Order of two Bloch levels at k = (0, 0, 1) in a face-centred orthorhombic lattice with space group Fmm2

A particle in the infinite continuum has H = −∇² + V, with

V = C₁ + C₂
C₁ = sin 2z
C₂ = cos x cos y sin 3z

The coordinates are the phases bᵢ·r of the conventional cell's reciprocal basis, so ∇² = ∂x² + 1.5∂y² + 0.5∂z², with energies in units of ħ²b₁²/2m. Reciprocal vectors G = (h, j, l) have integer entries that are all even or all odd, and |G|² = h² + 1.5j² + 0.5l².

At Bloch vector k = (0, 0, 1), sector A is odd under (x, y, z) → (−x, y, z) and (x, −y, z). Sector B is odd under (x, −y, z) and (−x, −y, z). Bound their lowest levels, E_A and E_B, and Δ = E_B − E_A.

Bounds are rounded outwards (lower ones down, upper ones up). Percentages and bounds on Δ come from the printed numbers.

Term by term V ≥ −(1×1 + 1×1) = −2, and subdividing the cell proves V ≥ v = −1.91.

Sector A has symmetrized waves of kinetic energy 2.5, 4.5, 4.5, …, of which six are needed.

function | kinetic energy t | mean square
f₁ = sin x sin y | 2.5 | 1/4
f₂ = sin x sin y sin 2z | 4.5 | 1/8
f₃ = sin 2x sin 2y cos z | 10.5 | 1/8
f₄ = sin x sin y cos 4z | 10.5 | 1/8
f₅ = sin 2x sin 2y sin 3z | 14.5 | 1/8
f₆ = sin 2x sin 2y cos 5z | 22.5 | 1/8

C₁f₁ = f₂
C₂f₁ = (1/4) f₅
Vf₁ = f₂ + 0.25 f₅
C₁f₂ = (1/2) f₁ − (1/2) f₄
C₂f₂ = (1/8) f₃ − (1/8) f₆
Vf₂ = 0.5 f₁ + 0.125 f₃ − 0.5 f₄ − 0.125 f₆

So f₁ has energy θ = 2.5, and squared couplings (after normalization) w₂ = 1²/2 = 0.5 and w₅ = 0.25²/2 = 0.03125. Orthogonal to f₁ and f₂, H ≥ t + v ≥ 4.5 − 1.91 = 2.59. So E = 2.268 is a lower bound if the Schur complement of H − E on f₁ and f₂ is nonnegative. Each other function lowers that by at most the product of its couplings over t + v − E, which leaves 1/4 × [[a, b], [b, c]], with
a = 0.232 − 0.03125/10.322 ≥ 0.2289
c = 1.116 − 0.1328125/6.322 − 0.0078125/18.322 ≥ 1.0945
b = 0.5
As a > 0 and ac ≥ b², E_A ≥ 2.268. From above, f₁ + u f₂ has energy (2.5 + u + 2.25 u²)/(1 + 0.5 u²), and u = −0.45 gives E_A ≤ 2.276.

Sector B starts at t = 2.5, 4.5, 4.5, …, of which nine are needed.

function | t | mean square
g₁ = cos x sin y | 2.5 | 1/4
g₂ = cos x sin y sin 2z | 4.5 | 1/8
g₃ = sin 2y cos z | 6.5 | 1/4
g₄ = cos 2x sin 2y cos z | 10.5 | 1/8
g₅ = cos x sin y cos 4z | 10.5 | 1/8
g₆ = sin 2y sin 3z | 10.5 | 1/4
g₇ = cos 2x sin 2y sin 3z | 14.5 | 1/8
g₈ = sin 2y cos 5z | 18.5 | 1/4
g₉ = cos 2x sin 2y cos 5z | 22.5 | 1/8

C₁g₁ = g₂
C₂g₁ = (1/4) g₆ + (1/4) g₇
Vg₁ = g₂ + 0.25 g₆ + 0.25 g₇
C₁g₂ = (1/2) g₁ − (1/2) g₅
C₂g₂ = (1/8) g₃ + (1/8) g₄ − (1/8) g₈ − (1/8) g₉
Vg₂ = 0.5 g₁ + 0.125 g₃ + 0.125 g₄ − 0.5 g₅ − 0.125 g₈ − 0.125 g₉

Here θ = 2.5, and w₂ = 1²/2 = 0.5, w₆ = 0.25² = 0.0625 and w₇ = 0.25²/2 = 0.03125. Keeping g₁ and g₂, with E = 2.258 below 4.5 − 1.91:
a = 0.242 − 0.0625/6.332 − 0.03125/10.332 ≥ 0.2291
c = 1.121 − 0.015625/2.332 − 0.1328125/6.332 − 0.015625/14.332 − 0.0078125/18.332 ≥ 1.0918
b = 0.5
As a > 0 and ac ≥ b², E_B ≥ 2.258. From above, g₁ + u g₂ has energy (2.5 + u + 2.25 u²)/(1 + 0.5 u²), and u = −0.45 gives E_B ≤ 2.276.

So far −0.018 ≤ Δ ≤ 0.008, which leaves the order open. Now let P project on a sector's n functions of least kinetic energy, listed above or not. Ritz's upper bound ignores the rest. Schur's lower bound keeps the couplings to them, but lowers V to −1.91 among them. Aronszajn's lowers W = V + 1.91 ≥ 0 to WP(PWP)⁻¹PW, and also bounds the second level, which Temple's inequality needs.

sector | n | Ritz (upper) | Schur | Aronszajn | Temple | (upper − best lower)/splitting | time
A | 1 | 2.50 | 1.83 | 1.94 | −3.41 | 6721% | 4 ms
A | 3 | 2.2753 | 2.2685 | 2.2686 | 2.2501 | 80% | 4 ms
A | 8 | 2.2723 | 2.2693 | 2.2693 | 2.2582 | 36% | 5 ms
A | 19 | 2.26987 | 2.26974 | 2.26975 | 2.26891 | 1.4% | 5 ms
A | 43 | 2.26976069 | 2.26976019 | 2.26976019 | 2.26975357 | 0.0060% | 8 ms
A | 95 | 2.26976023 | 2.26976021 | 2.26976021 | 2.26976017 | 0.00024% | 19 ms
B | 1 | 2.50 | 1.82 | 1.94 | −4.10 | 6721% | 3 ms
B | 3 | 2.276 | 2.258 | 2.258 | 2.218 | 216% | 3 ms
B | 12 | 2.2643 | 2.2609 | 2.2610 | 2.2478 | 40% | 4 ms
B | 32 | 2.2614314 | 2.2614276 | 2.2614276 | 2.2613834 | 0.046% | 6 ms
B | 77 | 2.26142791 | 2.26142786 | 2.26142786 | 2.26142716 | 0.00060% | 13 ms

Hence −0.00833237 ≤ Δ ≤ −0.00833230, and B is lower. Among all the levels at this k (uncertified), E_A is band 6 and E_B is band 5.

First-order perturbation theory gives Δ = 0, missing the splitting. Second order gives 2.5 − 0.5/2 − 0.03125/12 ≈ 2.2474 for A, which is provably too low, by about 268% of |Δ|. For B it gives 2.5 − 0.5/2 − 0.0625/8 − 0.03125/12 ≈ 2.2396, which is provably too low, by about 262% of |Δ|.

Against E_A ≈ 2.269760, at n = 8 the Ritz value, 2.272255, is 0.002495 too high and the Schur bound, 2.269339, is 0.000421 too low. The omitted part of the state has mean kinetic energy 15 and mean potential −0.2 (uncertified), where the bound assumes −1.91. Giving every omitted function the least of their kinetic energies, 12.5, makes the Schur bound 2.268555, which multiplies its error by 2.9. Using the floor −2 instead makes the Schur bound 2.269314, which multiplies its error by 1.1.